A sum of squares for two coupled anharmonic coordinates

(a) A particle in two dimensions has H = −∇² + V with V = x⁴/2 + y⁴/2 + x²y/2 + y²/4 (ħ²/2m = 1). E₀ is its lowest energy. Enclose E₀ between a sum of squares and a Gaussian.
(b) As in (a), with V = x⁴/2 + y⁴/2 + x²y/2 + y²/2.
(c) As in (a), with V = x⁴/2 + y⁴/2 + x²y/2 + 9y².

Bounds are rounded outwards (lower ones down, upper ones up). Gaps and percentages come from the rounded numbers as printed.

(a) For any real vector field W, H = ΣAᵢ†Aᵢ + U with Aᵢ = ∂ᵢ + Wᵢ and U = V + div W − |W|². So E₀ ≥ min U.

W = (2x/3, 2y/3) has div W = 4/3 and |W|² = 4x²/9 + 4y²/9, so
  U = x⁴/2 + y⁴/2 + x²y/2 − 4x²/9 − 7y²/36 + 4/3
    = (1/2)(x² − y²/4 − 25/36)² + (15/32)(y² − 53/135)² + (1/4)(xy + x)² + 4957/4860
and E₀ ≥ 4957/4860 > 1.01.

W = (4x/5, 4y/5 + 1/5) has div W = 8/5 and |W|² = 16x²/25 + 16y²/25 + 8y/25 + 1/25, so
  U = x⁴/2 + y⁴/2 + x²y/2 − 16x²/25 − 39y²/100 − 8y/25 + 39/25
    = (1/2)(x² + y/2 − 16/25)² + (1/2)(y² − 27/50)² + y²/40 + 6047/5000
and E₀ ≥ 6047/5000 > 1.20.

W = (3x/4, x²/4 + y) has div W = 7/4 and |W|² = x⁴/16 + x²y/2 + 9x²/16 + y², so
  U = 7x⁴/16 + y⁴/2 − 9x²/16 − 3y²/4 + 7/4
    = (7/16)(x² − 9/14)² + (1/2)(y² − 3/4)² + 577/448
and E₀ ≥ 577/448 > 1.28.

Upper bound. Let ψ² be Gaussian with variances (α, β) and mean (0, y₀), so that its kinetic energy is 1/(4α) + 1/(4β). Here ⟨V⟩ = 3α²/2 + y₀⁴/2 + 3y₀²β + 3β²/2 + y₀α/2 + y₀²/4 + β/4. With α = 2/5, β = 2/5 and y₀ = 0, E₀ ≤ (5/8 + 5/8) + (6/25 + 6/25 + 1/10) = 183/100 = 1.83.

So 1.28 ≤ E₀ ≤ 1.83, a gap of 31% of the zero-point energy. Numerically (uncertified) E₀ ≈ 1.778. On the same scale the lower bounds 1.01, 1.20 and 1.28 miss it by 43%, 33% and 28%, and the upper by 2.9%.

(b) W = (2x/3, 2y/3) has div W = 4/3 and |W|² = 4x²/9 + 4y²/9, so
  U = x⁴/2 + y⁴/2 + x²y/2 − 4x²/9 + y²/18 + 4/3
    = (1/2)(x² + y/2 − 4/9)² + (1/2)(y² − 4/9)² + (3/8)(y + 8/27)² + 268/243
and E₀ ≥ 268/243 > 1.10.

W = (3x/4, y + 1/8) has div W = 7/4 and |W|² = 9x²/16 + y² + y/4 + 1/64, so
  U = x⁴/2 + y⁴/2 + x²y/2 − 9x²/16 − y²/2 − y/4 + 111/64
    = (1/2)(x² + y/2 − 9/16)² + (1/2)(y² − 7/10)² + (3/40)(y + 5/24)² + 3187/2400
and E₀ ≥ 3187/2400 > 1.32.

W = (3x/4, x²/4 + y) has div W = 7/4 and |W|² = x⁴/16 + x²y/2 + 9x²/16 + y², so
  U = 7x⁴/16 + y⁴/2 − 9x²/16 − y²/2 + 7/4
    = (7/16)(x² − 9/14)² + (1/2)(y² − 1/2)² + 647/448
and E₀ ≥ 647/448 > 1.44.

Upper bound. Here ⟨V⟩ = 3α²/2 + y₀⁴/2 + 3y₀²β + 3β²/2 + y₀α/2 + y₀²/2 + β/2. With α = 2/5, β = 2/5 and y₀ = 0, E₀ ≤ (5/8 + 5/8) + (6/25 + 6/25 + 1/5) = 193/100 = 1.93.

So 1.44 ≤ E₀ ≤ 1.93, a gap of 26% of the zero-point energy. Numerically (uncertified) E₀ ≈ 1.883. On the same scale the lower bounds 1.10, 1.32 and 1.44 miss it by 42%, 30% and 24%, and the upper by 2.5%.

(c) W = (x, y) has div W = 2 and |W|² = x² + y², so
  U = x⁴/2 + y⁴/2 + x²y/2 − x² + 8y² + 2
    = (1/2)(x² + y/2 − 1)² + y⁴/2 + (63/8)(y + 2/63)² + 94/63
and E₀ ≥ 94/63 > 1.49.

W = (2x/3, 3y) has div W = 11/3 and |W|² = 4x²/9 + 9y², so
  U = x⁴/2 + y⁴/2 + x²y/2 − 4x²/9 + 11/3
    = (1/2)(x² + y/2 − 4/9)² + (1/2)(y² − 1/3)² + (5/24)(y + 8/15)² + 2797/810
and E₀ ≥ 2797/810 > 3.45.

W = (3x/4, 3y + 1/20) has div W = 15/4 and |W|² = 9x²/16 + 9y² + 3y/10 + 1/400, so
  U = x⁴/2 + y⁴/2 + x²y/2 − 9x²/16 − 3y/10 + 1499/400
    = (1/2)(x² + y/2 − 9/16)² + (1/2)(y² − 1/5)² + (3/40)(y − 1/8)² + 5709/1600
and E₀ ≥ 5709/1600 > 3.56.

Upper bound. Here ⟨V⟩ = 3α²/2 + y₀⁴/2 + 3y₀²β + 3β²/2 + y₀α/2 + 9y₀² + 9β. With α = 1/2, β = 1/6 and y₀ = 0, E₀ ≤ (1/2 + 3/2) + (3/8 + 1/24 + 3/2) = 47/12 < 3.92.

So 3.56 ≤ E₀ ≤ 3.92, a gap of 9.3% of the zero-point energy. Numerically (uncertified) E₀ ≈ 3.879. On the same scale the lower bounds 1.49, 3.45 and 3.56 miss it by 62%, 11% and 8.2%, and the upper by 1.1%.